Quantum Max Cut on a graph with 9 vertices and 13 edges

On 9 qubits, hᵢⱼ = (1 − SWAPᵢⱼ)/2 projects on a singlet. Bound the top eigenvalue λ of Σ hᵢⱼ over the 13 edges 1–2, 1–6, 2–3, 3–4, 3–7, 4–5, 4–9, 5–6, 6–7, 6–8, 6–9, 7–8, 8–9.

Bounds are rounded outwards (lower ones down, upper ones up). Percentages come from the printed bounds, and the share of λ that the matching achieves is rounded down.

Any state's score bounds λ from below. A maximum cut, {1,3,5,8,9} | {2,4,6,7}, misses 6–7, 8–9, and scores 11/2 as a product state. Singlets on the matching 2–3, 4–9, 5–6, 7–8 leave 1/4 on the other edges, and score 4 + 9/4 = 6.25.

From above, a star of d edges has Σh ≤ (d+1)/2, so the positive parts of 2⟨h⟩ − 1 form a fractional matching. Its dual, yᵢ + yⱼ ≥ 1 with y = 1/2 on every vertex, gives λ ≤ (13 + 4.5)/2 = 8.75.

Squares of Hermitian operators are nonnegative, and expand by h² = h and {hᵢⱼ, hᵢₖ} = (hᵢⱼ + hᵢₖ − hⱼₖ)/2.
  (3 − 2(h₁₂ + h₁₆))² = 9 − 6(h₁₂ + h₁₆) − 2h₂₆, weight 7
  (4 − 3h₁₂ − 2h₂₃)² = 16 − 12h₁₂ − 9h₂₃ − 3h₁₃, weight 19
  (7 − 3(h₂₃ + h₃₄) − 4h₃₇)² = 49 − 22.5(h₂₃ + h₃₄) − 28h₃₇ − 4.5h₂₄ − 6(h₂₇ + h₄₇), weight 4
  (9 − 3h₃₄ − 5(h₄₅ + h₄₉))² = 81 − 30h₃₄ − 45(h₄₅ + h₄₉) − 7.5(h₃₅ + h₃₉) − 12.5h₅₉, weight 6
  (8 − 4h₁₆ − 5h₅₆ − 2h₆₇ − h₆₉)² = 64 − 32h₁₆ − 37.5h₅₆ − 18h₆₇ − 9.5h₆₉ − 10h₁₅ − 4h₁₇ − 2h₁₉ − 5h₅₇ − 2.5h₅₉ − h₇₉, weight 4
  (10 − 5h₁₆ − 6h₅₆ − 2(h₆₇ + h₆₉))² = 100 − 50h₁₆ − 57h₅₆ − 23(h₆₇ + h₆₉) − 15h₁₅ − 5(h₁₇ + h₁₉) − 6(h₅₇ + h₅₉) − 2h₇₉, weight 2
  (7 − 4(h₃₇ + h₇₈) − 3h₆₇)² = 49 − 26(h₃₇ + h₇₈) − 21h₆₇ − 6(h₃₆ + h₆₈) − 8h₃₈, weight 6
  (5 − 2h₆₈ − 3(h₇₈ + h₈₉))² = 25 − 10h₆₈ − 13.5(h₇₈ + h₈₉) − 3(h₆₇ + h₆₉) − 4.5h₇₉, weight 8
  (3 − 2(h₆₈ + h₆₉ + h₈₉))² = 9 − 6(h₆₈ + h₆₉ + h₈₉), weight 27
The weighted sum is ≥ 0, with constant 7×9 + 19×16 + 4×49 + 6×81 + 4×64 + 2×100 + 6×49 + 8×25 + 27×9 = 2242. Dropping non-edges, each coefficient of −h should reach 270:
  1–2: 7×6 + 19×12 = 270
  1–6: 7×6 + 4×32 + 2×50 = 270
  2–3: 19×9 + 4×22.5 = 261, short by 9
  3–4: 4×22.5 + 6×30 = 270
  3–7: 4×28 + 6×26 = 268, short by 2
  4–5: 6×45 = 270
  4–9: 6×45 = 270
  5–6: 4×37.5 + 2×57 = 264, short by 6
  6–7: 4×18 + 2×23 + 6×21 + 8×3 = 268, short by 2
  6–8: 6×6 + 8×10 + 27×6 = 278
  6–9: 4×9.5 + 2×23 + 8×3 + 27×6 = 270
  7–8: 6×26 + 8×13.5 = 264, short by 6
  8–9: 8×13.5 + 27×6 = 270
Since h ≤ 1, λ ≤ (2242 + 25)/270 < 8.3963.

Diagonalization certifies 7.50722 ≤ λ ≤ 7.50723. Measured from the lower end, the stars are 17% off and these squares 12%. At level k of a hierarchy, a semidefinite program finds the best sum of squares of degree-k polynomials in Paulis or swaps:
  Pauli level 1 (36 moments): λ ≤ 10.4482, 39% off
  swap level 1 (414 moments): λ ≤ 7.6825, 2.3% off
  Pauli level 2 (414 moments, 0.1 s): λ ≤ 7.5635, 0.75% off
  swap level 1 plus products of two edges (1178 moments, 1 s): λ ≤ 7.50723, <0.001% off

Uncertified ⟨h⟩ at swap level 1 (in brackets, the top eigenstate): 0.75 (0.72) on 1–2, 0.60 (0.57) on 1–6, 0.67 (0.72) on 2–3, 0.53 (0.54) on 3–4, 0.59 (0.39) on 3–7, 0.73 (0.71) on 4–5, 0.61 (0.64) on 4–9, 0.66 (0.66) on 5–6, 0.38 (0.37) on 6–7, 0.21 (0.20) on 6–8, 0.58 (0.66) on 6–9, 0.76 (0.91) on 7–8, 0.59 (0.42) on 8–9. The relaxation puts 12.139 on the 36 pairs within {1…9}, where a total spin ≥ 1/2 allows (9 − 1)(9 + 3)/8 = 12. That constraint alone gives 7.6629, closing 11% of the gap.

Total spin 9/2 scores 0. For each lower total spin S, the top eigenvalue, and its bound from swap level 1 with ⟨hS²⟩ = S(S+1)⟨h⟩ imposed:
  S = 7/2, irrep [8,1], dimension 9 − 1 = 8: 3.125; bound 3.125
  S = 5/2, irrep [7,2], dimension 36 − 9 = 27: 5.346; bound 5.417
  S = 3/2, irrep [6,3], dimension 84 − 36 = 48: 6.578; bound 6.880
  S = 1/2, irrep [5,4], dimension 126 − 84 = 42: 7.507; bound 7.646
Only S = 1/2 has a bound reaching λ.

By the printed squares alone, the matching achieves 6.25/8.3963 ≥ 74.4% of λ. With an integral matching the star formula would read (13 + 4)/2 = 8.5, and the squares prove that too.